Certifying the spin gap of a C₁₁H₁₁ radical with one square in the Pariser–Parr–Pople model

The molecule is C₁₁H₁₁, with the SMILES [CH2]C(=C)C(=C)C1=C(C=C)C=C1. Its 11 carbons, numbered in that order, have one π orbital each, and the 11 bonds are 1–2–3, 4–5, 6–7–8–9, 10–11, 2–4, 4–6, 6–11 and 7–10. The Hamiltonian is H = −t Σ hᵢⱼ + U Σ nᵢ↑nᵢ↓ + Σ Vᵢⱼ(nᵢ − 1)(nⱼ − 1), where hᵢⱼ = Σσ (c†ᵢσ cⱼσ + h.c.) hops along a bond. Here t = 2.4 eV and U = 11.26 eV. The geometry is idealized as flat, with bonds of 1.4 Å, regular rings, radial bonds from the rings and 120° angles in the chains; 1–2–4–5, 2–4–6–7 and 6–7–8–9 are trans. The last sum has each pair of atoms once. At r Å apart, Vᵢⱼ is Ohno's form U/√(1 + (Ur/14.4)²) rounded to 0.01 eV, which at the shortest distances gives 7.59 eV at 1.40 Å, 6.11 eV at 1.98 Å and 5.25 eV at 2.425 Å.

For 11 π electrons in this finite lattice model, E(S) is the lowest energy with total spin S. Which spin lies lowest, and by how much?

Bounds are rounded outwards (lower ones down, upper ones up). Gaps and ratios come from the rounded numbers.

The Hückel levels are ±5.699, ±4.360, ±2.776, ±2.040 and 0 (three times) eV, so 11 free electrons leave an open shell, with three in the three orbitals at 0 eV. That level is spanned by |1⟩ − |3⟩, |5⟩ − |6⟩ + |10⟩ and |7⟩ − |9⟩ − |11⟩. Atoms 1, 3, 4, 7, 9 and 11 form one sublattice, against five in the other, so Ovchinnikov's rule suggests S = 1/2. The table has the first four of the six possible spins.

S | multiplets | free electrons | E(S) ≤ (Lanczos vector)
1/2 | 104,544 | −29.75 | −21.351
3/2 | 81,675 | −29.75 | −21.069
5/2 | 24,200 | −25.67 | −18.186
7/2 | 2,904 | −20.12 | −14.298

The trial states suggest Δ = E(3/2) − E(1/2) ≈ 0.282 eV, but a positive lower bound on Δ needs a lower bound on E(3/2) above −21.351 eV. We minimize ⟨H⟩ over moments for which ⟨A†B⟩ is a positive semidefinite matrix, and verify the dual solution in interval arithmetic. The sector enters as ⟨A†Z⟩ = 0 for Z = Σnᵢ − 11 and the total Sᶻ − S and S⁺, which annihilate a multiplet's top state. Moments are averaged over particle–hole conjugation. Rung 0 draws A and B from 1, cᵢσ, nᵢ, nᵢ↑nᵢ↓, cᵢ↑cᵢ↓ and the spins Sᵢ, and each later rung adds a family, all together with adjoints, spin-rotated images and i ↔ j.

rung | added | moments | seconds | E(1/2) ≥ | E(3/2) ≥ | Δ ≥ | Δ ≤
0 | – | 462 and 462 | 0.5 | −29.752 | −29.752 | −8.401 | 8.683
1 | nᵢ↓cᵢ↑ on the 11 atoms | 627 and 627 | 1 | −25.644 | −24.870 | −3.519 | 4.575
2 | c†ᵢσ cⱼσ′ and cᵢσ cⱼσ′ on the 11 bonds | 1533 and 1533 | 8.2 | −23.239 | −22.346 | −0.995 | 2.170
3 | Sᶻᵢcⱼ↑ + S⁻ᵢcⱼ↓ on the 11 bonds | 2089 and 2089 | 18 | −22.325 | −21.946 | −0.595 | 1.256
4 | nᵢcⱼ↑ on the 11 bonds | 2978 and 2978 | 43 | −22.061 | −21.629 | −0.278 | 0.992
5 | c†ⱼ↓cᵢ↑cᵢ↓ on the 11 bonds | 4185 and 4185 | 100 | −21.988 | −21.542 | −0.191 | 0.919

No rung proves Δ > 0: the last leaves 0.473 eV between the bounds on E(3/2), which is 1.7 times the expected gap. The differences of each rung's two lower bounds, 0.774, 0.893, 0.379, 0.432 and 0.446 eV from rung 1 on, are only estimates. At rung 3, a rotation-invariant mixture with only ⟨S²⟩ ≥ 15/4 has 997 moments and gives E(3/2) ≥ −22.351 eV, a loss of 0.405 eV. Keeping Sᶻ = 3/2 but dropping the condition on S⁺ gives −21.947 eV, a loss of 0.001 eV.

Some uncertified moments at rung 5, beside the trial states', are:

moment | S = 1/2, optimum | S = 1/2, trial | S = 3/2, optimum | S = 3/2, trial
⟨Sᶻ₁⟩ | 0.223 | 0.282 | 0.283 | 0.283
⟨Sᶻ₂⟩ | −0.045 | −0.068 | −0.053 | −0.061
⟨Sᶻ₃⟩ | 0.223 | 0.279 | 0.284 | 0.281
⟨Sᶻ₄⟩ | 0.009 | 0.025 | −0.019 | −0.040
⟨Sᶻ₅⟩ | 0.005 | −0.054 | 0.193 | 0.175
⟨Sᶻ₆⟩ | 0.006 | −0.044 | 0.162 | 0.195
⟨Sᶻ₇⟩ | 0.027 | 0.049 | 0.178 | 0.201
⟨Sᶻ₈⟩ | −0.007 | −0.015 | −0.047 | −0.061
⟨h₁₂⟩ | 1.234 | 1.246 | 1.227 | 1.252
⟨h₂₃⟩ | 1.236 | 1.254 | 1.227 | 1.257
⟨h₂₄⟩ | 0.701 | 0.619 | 0.688 | 0.597
⟨h₄₅⟩ | 1.395 | 1.482 | 1.354 | 1.450
⟨h₄₆⟩ | 0.986 | 0.907 | 1.001 | 0.948
⟨h₆₇⟩ | 0.766 | 0.748 | 0.726 | 0.694
⟨h₆,₁₁⟩ | 0.897 | 0.871 | 0.904 | 0.883
⟨h₇₈⟩ | 1.029 | 0.951 | 1.035 | 0.998
electrons per orbital at −2.776 | 1.919 | 1.912 | 1.915 | 1.916
electrons per orbital at −2.040 | 1.882 | 1.869 | 1.846 | 1.878
electrons per orbital at 0.000 | 1.000 | 1.000 | 1.000 | 1.000
electrons per orbital at 2.040 | 0.118 | 0.132 | 0.154 | 0.122
electrons per orbital at 2.776 | 0.081 | 0.088 | 0.085 | 0.084

For the plain Hubbard model on the same graph, in units of t, the first rungs give these lower bounds on Δ.

model | E(1/2) ≤ | E(3/2) ≤ | difference | rung 1 | rung 2 | rung 3
Hubbard, U = 1t | −10.168 | −10.136 | 0.032 | −0.088 | −0.084 | −0.019
Hubbard, U = 2t | −8.381 | −8.282 | 0.099 | −0.278 | −0.253 | −0.047
Hubbard, U = 4t | −5.904 | −5.694 | 0.210 | −0.570 | −0.482 | −0.073